A spin-5 Bose gas with collision energies 3, 4, 4, 2, 0, 1: bounds for all particle numbers

N bosons of spin f = 5 share one spatial mode, so each has 11 states. With n_F the number of pairs of total spin F = 0, 2, 4, 6, 8, 10,
H = 3 n₀ + 4 n₂ + 4 n₄ + 2 n₆ + n₁₀.
Bound the ground-state energy E_N for every N, and the energy per pair e = lim 2E_N/N².

Bounds are rounded outwards (lower ones down, upper ones up). Gaps and percentages come from the printed numbers.

The energy per pair is linear in the fractions x_F of pairs with each F, and any condensate bounds it from above. In one Zeeman state the x_F are squared Clebsch–Gordan coefficients, and the energies are about 1 for |5⟩, 0.5263 for |4⟩, 1.077 for |3⟩, 1.710 for |2⟩, 1.908 for |1⟩ and 1.871 for |0⟩. The lowest has x = (0, 0, 0, 0, 9/19, 10/19) and the energy 10/19. Among all superpositions of two Zeeman states, the following have the two lowest interior minima. The state √p |5⟩ + √(1 − p) |2⟩ has at most p² + 1.7099 (1 − p)² + (8/19) p(1 − p), which is at most 0.728 at p = 0.655. The state √p |5⟩ + √(1 − p) |3⟩ has p² + (1739/1615) (1 − p)² + (18/19) p(1 − p), which is 6539/8664 ≤ 0.755 at p = 487/912. A search over all 11 amplitudes finds nothing below the best of these, so e ≤ 0.527, with x ≈ (0, 0, 0, 0, 0.474, 0.526).

For k = 1, …, 10, the rank-k multipole's square, N + 2 Σ R_k(F) n_F with the 6j symbol R_k(F) = 11{5 5 F; 5 5 k}, isn't negative. So G_k = Σ R_k(F) x_F ≥ −1/(N − 1), which tends to 0. Minimizing over the x_F under such conditions bounds e from below. Start from e ≥ 0 at x₈ = 1, and each time impose the violated one that gains most.
1. G₃ = (−2730 x₀ − 1232 x₂ + 805 x₄ + 1036 x₆ − 924 x₈ + 900 x₁₀)/2730 is −22/65 there. Imposing G₃ ≥ 0 gives e ≥ 0.506, at x₈ = 75/152 and x₁₀ = 77/152. In its place, G₂ (which was −0.45) would give 0.436.
All 10 now hold. As Σ x_F = 1,
3 x₀ + 4 x₂ + 4 x₄ + 2 x₆ + x₁₀ = 77/152 + (455/304) G₃ + (1213/304) x₀ + (1901/456) x₂ + (293/96) x₄ + (211/228) x₆,
so for every N, (77/152) N(N − 1) − (455/304) N ≤ 2E_N ≤ (10/19) N(N − 1).

Unrounded, the best condensate has, for k ≤ 8, G₁ ≈ 0.53, G₂ ≈ 0.092, G₃ ≈ 0.013, G₄ ≈ 0.15, G₅ ≈ 0.23, G₆ ≈ 0.17, G₇ ≈ 0.080, G₈ ≈ 0.023. With its energy rounded up to 0.527, the excess of 0.021 over 0.506 comes from the certificate's terms (multiplier times value in the unrounded state), led by (455/304)·0.0132 for G₃ (94%). The other 6% is rounding.

Any q of the bosons have at least the q-particle ground energy, so that energy per pair also bounds e. It can be taken for the plain H, or after subtracting the best multiples of the G_k.
q | levels | e ≥, plain | e ≥, with G_k | gap | time
2 | 6 | 0.000 | 0.506 | 1.9% | <1 ms
3 | 18 | 0.263 | 0.506 | 1.9% | 30 ms
4 | 55 | 0.350 | 0.506 | 1.9% | 50 ms
6 | 338 | 0.421 | 0.506 | 1.9% | 0.1 s
Gaps are shares of 53/33 − 0.527, the gain over the mean pair energy. So 0.506 ≤ e ≤ 0.527. With the energy capped at that upper bound, the linear program proves that the optimal condensate has x₀ ≤ 0.005 and a spin per boson, √(30 G₁), of 3.85 to 4.01.

At finite N, the bounds on E_N are:
N | ≥ (same certificate) | ≥ (linear program at this N) | ≤ (diagonalization) | ≤ (condensate)
5 | 1.3 | 1.9 | 4.0 | 5.3
6 | 3.1 | 3.6 | 6.4 | 7.9
8 | 8.1 | 8.3 | 12.7 | 14.8
9 | 11.5 | 11.5 | 16.6 | 19.0
12 | 24.4 | 24.4 | 31.6 | 34.8